Density-matrix bounds for the thioformaldehyde radical anion (H₂CS⁻) as its C–H bonds stretch, (9e, 8o)

The model geometry is planar C2v, with these bond lengths in Å: C–S 1.71; each C–H 1.10. Angle: H1–C–H2 115°. From there C–H1 and C–H2 are set to r = 0.9, 1.1, 1.3, 1.6, 1.9, 2.2 and 2.8 Å, the pieces moving rigidly. At each point H is the Coulomb Hamiltonian of 9 electrons in the 8 natural orbitals of a ²B₁ CASSCF/cc-pVDZ solution, with 8 inner orbitals (5 a₁, 1 b₁, 2 b₂) kept full. The orbitals are instead those of ²A₁ at 2.2 and 2.8 Å. This finite model is defined by its integrals in double precision, and its lower bounds say nothing about the continuum.

Orbitals at 1.1 Å (C2v labels; main atomic weights):
1 (b₁): π(C–S); S 3p 75%, C 2p 25%
2 (a₁): σ(C–S, C–H); C 2s 47%, H 1s 40%
3 (b₂): σ(C–H); C 2p 51%, H 1s 49%
4 (a₁): σ(C–S); S 3p 47%, C 2p 42%
5 (b₁): π*(C–S); C 2p 72%, S 3p 25%
6 (a₁): σ*(C–S); S 3p 38%, C 2s 33%
7 (a₁): σ*(C–S, C–H); H 1s 44%, C 2p 31%
8 (b₂): σ*(C–H); H 1s 48%, C 2p 42%

E(r) is H's lowest doublet eigenvalue, in millihartree (mEh) from −436.511 hartree. The correlation energy will mean its depth below Φ, the high-spin determinant of these orbitals with most weight in that state. How do the lower bounds hold up along this path, and what do they prove about its shape?

Energy bounds are rounded outwards (lower ones down, upper ones up). The gaps and percentages that follow come from the printed numbers.

⟨H⟩ is linear in the one- and two-electron density matrices (the moments), so its minimum under conditions that every state obeys is a lower bound, here certified in interval arithmetic. The minimizing moments are called the optimum. With annihilators a, occupations n = a†a and their total N, ⟨B†B⟩ ≥ 0 for any linear combination B of monomials aa (D), a†a† (Q) or a†a (G). For aaa (T1) or a†aa (T2), the three-electron terms cancel in ⟨B†B + BB†⟩ ≥ 0. With S_z = S = 1/2, the sum rules are ⟨X(N↑ − 5)⟩ = ⟨X(N↓ − 4)⟩ = ⟨XS₊⟩ = 0 for X = 1 or a†a.

Full CI gives the trial state Ψ, which is numerically exact, so the gaps below are the lower bounds' own slack.
r | state | natural occupations | weight of Φ | correlation energy | E ≤
0.9 Å | ²B₁ | 1.99 1.99 1.99 1.97 1.01 0.03 0.01 0.01 | 0.97 | 59.2 | 12.492
1.1 Å | ²B₁ | 1.99 1.98 1.98 1.97 1.01 0.03 0.02 0.02 | 0.96 | 69.5 | −69.060
1.3 Å | ²B₁ | 1.99 1.97 1.96 1.96 1.01 0.05 0.03 0.03 | 0.94 | 82.0 | −41.887
1.6 Å | ²B₁ | 1.99 1.97 1.92 1.91 1.01 0.11 0.06 0.03 | 0.89 | 105 | 42.650
1.9 Å | ²B₁ | 1.99 1.97 1.86 1.79 1.01 0.25 0.10 0.03 | 0.80 | 133 | 114.496
2.2 Å | ²A₁ | 1.98 1.96 1.93 1.78 1.00 0.22 0.08 0.04 | 0.78 | 146 | 116.292
2.8 Å | ²A₁ | 1.98 1.96 1.94 1.61 1.00 0.39 0.08 0.04 | 0.68 | 182 | 139.668

Lower bounds, with each gap as a share of the correlation energy:
r | DQ | DQG | DQG+T1 | DQG+T1+T2
0.9 Å | −212 (379%) | 5.45 (12%) | 10.578 (3.2%) | 12.342 (0.25%)
1.1 Å | −334 (381%) | −78.38 (13%) | −71.66 (3.7%) | −69.285 (0.32%)
1.3 Å | −351 (377%) | −54.06 (15%) | −45.44 (4.3%) | −42.223 (0.41%)
1.6 Å | −371 (394%) | 25.37 (16%) | 36.93 (5.4%) | 42.055 (0.57%)
1.9 Å | −399 (386%) | 86.0 (21%) | 103.58 (8.2%) | 113.312 (0.89%)
2.2 Å | −465 (398%) | 95.3 (14%) | 106.99 (6.4%) | 115.250 (0.71%)
2.8 Å | −479 (340%) | 123.11 (9.1%) | 131.73 (4.4%) | 138.803 (0.48%)
mean seconds | 0.4 | 0.6 | 1.2 | 8.9

Next is the DQG optimum, uncertified. An eigenvalue is the least value of a condition's mean square over B with coefficients of norm 1 (– if above −10⁻⁵). At 1.9 Å and 2.8 Å another doublet is so close that the optimum may resemble a mixture of states.
r | DQG gap | largest difference from Ψ's occupations | T1 eigenvalue | T2 eigenvalue | gap closed by T1
0.9 Å | 7.042 | 0.0052 | −0.0045 | −0.0069 | 73%
1.1 Å | 9.32 | 0.0052 | −0.0066 | −0.010 | 72%
1.3 Å | 12.173 | 0.0080 | −0.011 | −0.015 | 71%
1.6 Å | 17.28 | 0.027 | −0.017 | −0.023 | 67%
1.9 Å | 28.496 | 0.32 | −0.028 | −0.038 | 62%
2.2 Å | 20.992 | 0.068 | −0.023 | −0.032 | 56%
2.8 Å | 16.558 | 0.053 | −0.025 | −0.029 | 52%

At 1.1 Å, Ψ has the leading weights |22221000⟩ 0.957, |12212100⟩ 0.0075, |22201200⟩ 0.0043 (digits are occupations of that point's natural orbitals, in order). The DQG optimum violates T1, for example on orbitals 2 [σ(C–S, C–H)], 7 [σ*(C–S, C–H)] and 8 [σ*(C–H)]. Take B₁ = a₈↓a₇↑a₂↑ and B₂ = a₈↑a₇↑a₂↓ (braces are anticommutators).
rounded mean of | Ψ | DQG
{B₁†, B₁} = n₂↑n₇↑n₈↓ + (1−n₂↑)(1−n₇↑)(1−n₈↓) = 1 − n₂↑ − n₇↑ − n₈↓ + n₂↑n₇↑ + n₂↑n₈↓ + n₇↑n₈↓ | 0.0047 | 0.0027
{B₂†, B₂} = n₂↓n₇↑n₈↑ + (1−n₂↓)(1−n₇↑)(1−n₈↑) | 0.0039 | −0.0003
{B₁†, B₂} = [n₇↑ + (1−n₇↑)]a†₂↑a†₈↓a₈↑a₂↓ = a†₂↑a†₈↓a₈↑a₂↓ | 0.0009 | 0.0021
The last column's −0.0003 for B₂ is already impossible, and the cross term makes it worse. For B = B₁ − B₂, ⟨B†B + BB†⟩ = 0.0027 − 0.0003 − 2×0.0021 = −0.0018, against 0.0068 in Ψ. Alone, this 2×2 block gives E ≥ −78.35, closing 0.3% of the gap.

That optimum also violates T2, for example on orbitals 1 [π(C–S)], 3 [σ(C–H)], 4 [σ(C–S)], 5 [π*(C–S)], 6 [σ*(C–S)], 7 [σ*(C–S, C–H)] and 8 [σ*(C–H)]. Take B₁ = a†₁↓a₈↑a₆↑, B₂ = a†₅↓a₈↑a₄↑ and B₃ = a†₅↓a₇↑a₃↑, with {B₁†, B₃} = 0.
rounded mean of | Ψ | DQG
{B₁†, B₁} = (1−n₁↓)n₆↑n₈↑ + n₁↓(1−n₆↑)(1−n₈↑) = n₁↓ − n₁↓n₆↑ − n₁↓n₈↑ + n₆↑n₈↑ | 0.9680 | 0.9671
{B₂†, B₂} = n₄↑(1−n₅↓)n₈↑ + (1−n₄↑)n₅↓(1−n₈↑) | 0.0142 | 0.0151
{B₃†, B₃} = n₃↑(1−n₅↓)n₇↑ + (1−n₃↑)n₅↓(1−n₇↑) | 0.0075 | 0.0034
{B₁†, B₂} = −[n₈↑ + (1−n₈↑)]a†₅↓a†₆↑a₄↑a₁↓ = −a†₅↓a†₆↑a₄↑a₁↓ | −0.0656 | −0.0814
{B₂†, B₃} = [(1−n₅↓) + n₅↓]a†₄↑a†₈↑a₇↑a₃↑ = a†₄↑a†₈↑a₇↑a₃↑ | 0.0051 | 0.0074
For B = B₁ + 8B₂ − 11B₃, the last column gives ⟨B†B + BB†⟩ = 0.9671 + 64×0.0151 + 121×0.0034 − 16×0.0814 − 176×0.0074 = −0.2599, against 0.8371 in Ψ. Alone, this 3×3 block gives E ≥ −78.35, closing 0.3% of the gap.

At 1.9 Å, where the DQG gap is largest in mEh, Ψ has the leading weights |22221000⟩ 0.801, |22201200⟩ 0.057, |22111110⟩ 0.052. The DQG optimum violates T1, for example on orbitals 1 [π(C–S)] and 5 [π*(C–S)]. For B = a₅↓a₅↑a₁↓, {B†, B} = n₁↓n₅↑n₅↓ + (1−n₁↓)(1−n₅↑)(1−n₅↓) = 1 − n₁↓ − n₅↑ − n₅↓ + n₁↓n₅↑ + n₁↓n₅↓ + n₅↑n₅↓ has the mean 0.001 in Ψ, but −0.017 in that optimum. Alone, this inequality gives E ≥ 86.4, closing 1.4% of the gap.

That optimum also violates T2, for example on orbitals 6, 7 [σ*(C–H)]. For B = a†₇↑a₇↓a₆↓, {B†, B} = n₆↓(1−n₇↑)n₇↓ + (1−n₆↓)n₇↑(1−n₇↓) = n₇↑ − n₆↓n₇↑ + n₆↓n₇↓ − n₇↑n₇↓ has the mean 0.010 in Ψ, but −0.017 in that optimum. Alone, this inequality gives E ≥ 86.2, closing 0.7% of the gap.

At 2.8 Å, Ψ has the leading weights |22221000⟩ 0.677, |22211100⟩ 0.164, |22201200⟩ 0.098. The DQG optimum violates T1, for example on orbitals 1 [σ(C–S)], 3 [π(C–S)] and 7 [π*(C–S)]. Take B₁ = a₃↓a₁↓a₁↑ and B₂ = a₇↓a₇↑a₃↓.
rounded mean of | Ψ | DQG
{B₁†, B₁} = n₁↑n₁↓n₃↓ + (1−n₁↑)(1−n₁↓)(1−n₃↓) = 1 − n₁↑ − n₁↓ − n₃↓ + n₁↑n₁↓ + n₁↑n₃↓ + n₁↓n₃↓ | 0.958 | 0.955
{B₂†, B₂} = n₃↓n₇↑n₇↓ + (1−n₃↓)(1−n₇↑)(1−n₇↓) | 0.008 | 0.000
{B₁†, B₂} = [n₃↓ + (1−n₃↓)]a†₁↑a†₁↓a₇↓a₇↑ = a†₁↑a†₁↓a₇↓a₇↑ | −0.077 | −0.105
In the last column B₂ has a mean square of about zero, which by Cauchy–Schwarz leaves no room for such a cross term. For B = B₁ + 6B₂, ⟨B†B + BB†⟩ = 0.955 + 36×0.000 − 12×0.105 = −0.305, against 0.322 in Ψ. Alone, this 2×2 block, the better of two tried, gives E ≥ 123.40, closing 1.8% of the gap.

One point's lower bound and another's upper bound enclose E(2.8 Å) − E(1.1 Å), which the trial energies put at 208.728.
conditions | at least | at most | width over that
DQG | 123.11 − (−69.060) = 192.17 | 139.668 − (−78.38) = 218.048 | 12%
DQG+T1 | 131.73 − (−69.060) = 200.79 | 139.668 − (−71.66) = 211.328 | 5.0%
DQG+T1+T2 | 138.803 − (−69.060) = 207.863 | 139.668 − (−69.285) = 208.953 | 0.52%
DQG proves that 1.1 Å is the lowest of these points in this orbital space, whereas DQ cannot rule out 0.9 Å, 1.3 Å, 1.6 Å, 1.9 Å, 2.2 Å or 2.8 Å.